The 2pσ level of He⁺ beside an antiproton at R = 15 bohr

An electron in ℝ³ has H = −½Δ − 2/r_A + 1/r_B in atomic units, with A and B fixed 15 apart. In ξ = (r_A+r_B)/15 and η = (r_B−r_A)/15, 2pσ has axial angular momentum m = 0, no node in ξ and one node in η. We enclose the 2pσ eigenvalue E.

Bounds are rounded outwards (lower ones down, upper ones up). Gaps and percentages come from the printed numbers, unless stated otherwise.

At R = 0 the level is the 2p state of charge 1, at −1/8. At large R, 2pσ becomes A's n = 2 parabolic state with n₁ = 0, n₂ = 1, at −1/2. The multipole series −1/2 + 1/R + 3/(2R²) + 3/(2R³) estimates −0.42622, without proof.

With E = −(2/225)p², 2r_Ar_B(H−E) splits into
X = −∂(ξ²−1)∂ + p²(ξ²−1) − 15ξ on ξ > 1 and Y = −∂(1−η²)∂ + p²(1−η²) − 45η on |η| < 1.
Let α be X's lowest eigenvalue, and β Y's second. Both grow with p, and they cancel at the p of 2pσ. So any p and λ with α ≥ λ ≥ −β prove E ≥ −(2/225)p², and the reverse inequalities prove the reverse.

For a lower bound take p = 6.95 and λ = −1.2, and put ν = 15/2p = 150/139 and x = 13.9(ξ−1). Expand in Laguerre functions, f = e^(−x/2) Σ cₖLₖ(x). X is the diagonal 27.8(k+1/2) − ν(ν−1) − 15, plus D†D with D = x d/dx + x/2 − 11/139. D†D is a sum of squares that link neighbouring k. Dropping the squares that reach k ≥ 2 can only lower X + 1.2. It leaves a diagonal tail ≥ 55.6 and this form, exact in the proof and rounded here:
0.01460c₀² + 27.81c₁² + (0.07914c₀ + c₁)².
Gaussian elimination, here and below on the exact form, gives the pivots 0.0209 (c₀), 28.5 (c₁). Each negative one counts an eigenvalue under λ, and with no negative pivot, α ≥ −1.2.

On series Σ (2l+1)uₗPₗ(η) of Legendre polynomials, Y − 1.2 has the form Σ [(2l+1)(l²+l−46.2)uₗ² + 45(l+1)(uₗ−uₗ₊₁)² + 48.3025(l+1)(l+2)(uₗ−uₗ₊₂)²/(2l+3)]. Dropping the squares that reach l ≥ 11 leaves a tail ≥ 85.8 and this symmetric 11×11 band matrix:
l | diagonal | to l+1 | to l+2 | pivot
0 | 31.00 | −45 | −32.20 | 31.0
1 | 60.36 | −90 | −57.96 | −4.96
2 | 139.0 | −135 | −82.80 | 3878
3 | 240.9 | −180 | −107.3 | 366
4 | 383.7 | −225 | −131.7 | 322
5 | 580.2 | −270 | −156.1 | 324
6 | 842.5 | −315 | −180.3 | 343
7 | 1183 | −360 | −204.6 | 385
8 | 1613 | −405 | −228.8 | 514
9 | 1892 | −450 | – | 730
10 | 2019 | – | – | 1089
With one negative pivot, β ≥ 1.2 and E ≥ −(2/225)(6.95)² ≥ −0.4294.

For an upper bound keep every square, but set the coefficients with k ≥ 2 or l ≥ 11 to zero, which can only raise α and β. At p = 6.9, λ = −1.2 and ν = 25/23, X + 1.2 gives
−0.09452c₀² + 27.51c₁² + (0.08696c₀ + c₁)² + (−0.9130c₁)²,
which is about −0.087 at (c₀, c₁) = (1, 0), so α < −1.2. Y − 1.2 gives Σ [(2l+1)(l²+l−46.2)uₗ² + 45(l+1)(uₗ−uₗ₊₁)² + 47.61(l+1)(l+2)(uₗ−uₗ₊₂)²/(2l+3)]:
l | diagonal | to l+1 | to l+2 | pivot
0 | 30.54 | −45 | −31.74 | 30.5
1 | 59.53 | −90 | −57.13 | −6.77
2 | 137.4 | −135 | −81.62 | 2866
3 | 238.5 | −180 | −105.8 | 358
4 | 380.7 | −225 | −129.8 | 315
5 | 576.4 | −270 | −153.8 | 314
6 | 838.0 | −315 | −177.7 | 322
7 | 1177 | −360 | −201.6 | 321
8 | 1607 | −405 | −225.5 | 245
9 | 2138 | −450 | – | −635
10 | 2784 | – | – | 4811
With 2 negative pivots, β < 1.2 and E < −0.4232.

Keeping N Laguerre and L Legendre terms, and tuning p, gives these bounds on E. The spreads are the distances between the two bounds on α, and on β, at the true p.
N | L | α spread | β spread | lower | upper | gap/(−E) | time
0 | 0 | – | – | −7.43 | none | – | 5 ms
2 | 3 | 7×10⁻⁶ | 77 | −4.98 | −0.07 | 1152% | 9 ms
2 | 5 | 7×10⁻⁶ | 31 | −1.94 | −0.26 | 394% | 8 ms
2 | 7 | 7×10⁻⁶ | 9 | −0.565 | −0.384 | 42% | 8 ms
2 | 9 | 7×10⁻⁶ | 1 | −0.449 | −0.422 | 6.3% | 9 ms
2 | 11 | 7×10⁻⁶ | 0.05 | −0.42721 | −0.42624 | 0.23% | 8 ms
2 | 13 | 7×10⁻⁶ | 0.0009 | −0.426391 | −0.426373 | 0.0042% | 10 ms
2 | 15 | 7×10⁻⁶ | 8×10⁻⁶ | −0.42637593 | −0.42637566 | 6.3×10⁻⁵% | 10 ms
3 | 17 | 3×10⁻⁸ | 4×10⁻⁸ | −0.4263756832 | −0.4263756819 | 3.0×10⁻⁷% | 10 ms
The first row, with no squares, solves 2p + 7.5/p − 56.25/p² = 58. With long cuts but one whole group of squares omitted, the bound is −2.36 without p²(1−η²) (454% too low), −2.04 without 45(1−η) (378% too low) and −0.42650 without D†D (0.029% too low). The estimate −0.42622 was 0.037% too high.

Uncertified, the eigenfunctions of X and Y for 2pσ have ⟨ξ⟩ = 1.073, ⟨ξ²⟩ = 1.156, ⟨η⟩ = 0.799 and ⟨η²⟩ = 0.660. So ⟨1/r_A⟩ = (2/15)(1.073 + 0.799)/(1.156 − 0.660) = 0.503, ⟨1/r_B⟩ = (2/15)(1.073 − 0.799)/(1.156 − 0.660) = 0.0737. Their unrounded values give ⟨−½Δ⟩ = 0.507 and, by the virial theorem, dE/dR = −0.0054.

Changing B's charge at R = 15, cuts that reach a gap of 0.01% before rounding give:
Z_B | p | N | L | E
0 | 7.5 | 2 | 13 | [−0.50002, −0.49999]
−0.25 | 7.4 | 2 | 13 | [−0.48158, −0.48156]
−0.5 | 7.2 | 2 | 13 | [−0.46317, −0.46314]
−0.75 | 7.1 | 2 | 13 | [−0.44477, −0.44474]
−1 | 6.9 | 2 | 13 | [−0.42640, −0.42637]
−1.25 | 6.8 | 2 | 13 | [−0.40804, −0.40801]
−1.5 | 6.6 | 2 | 13 | [−0.38971, −0.38968]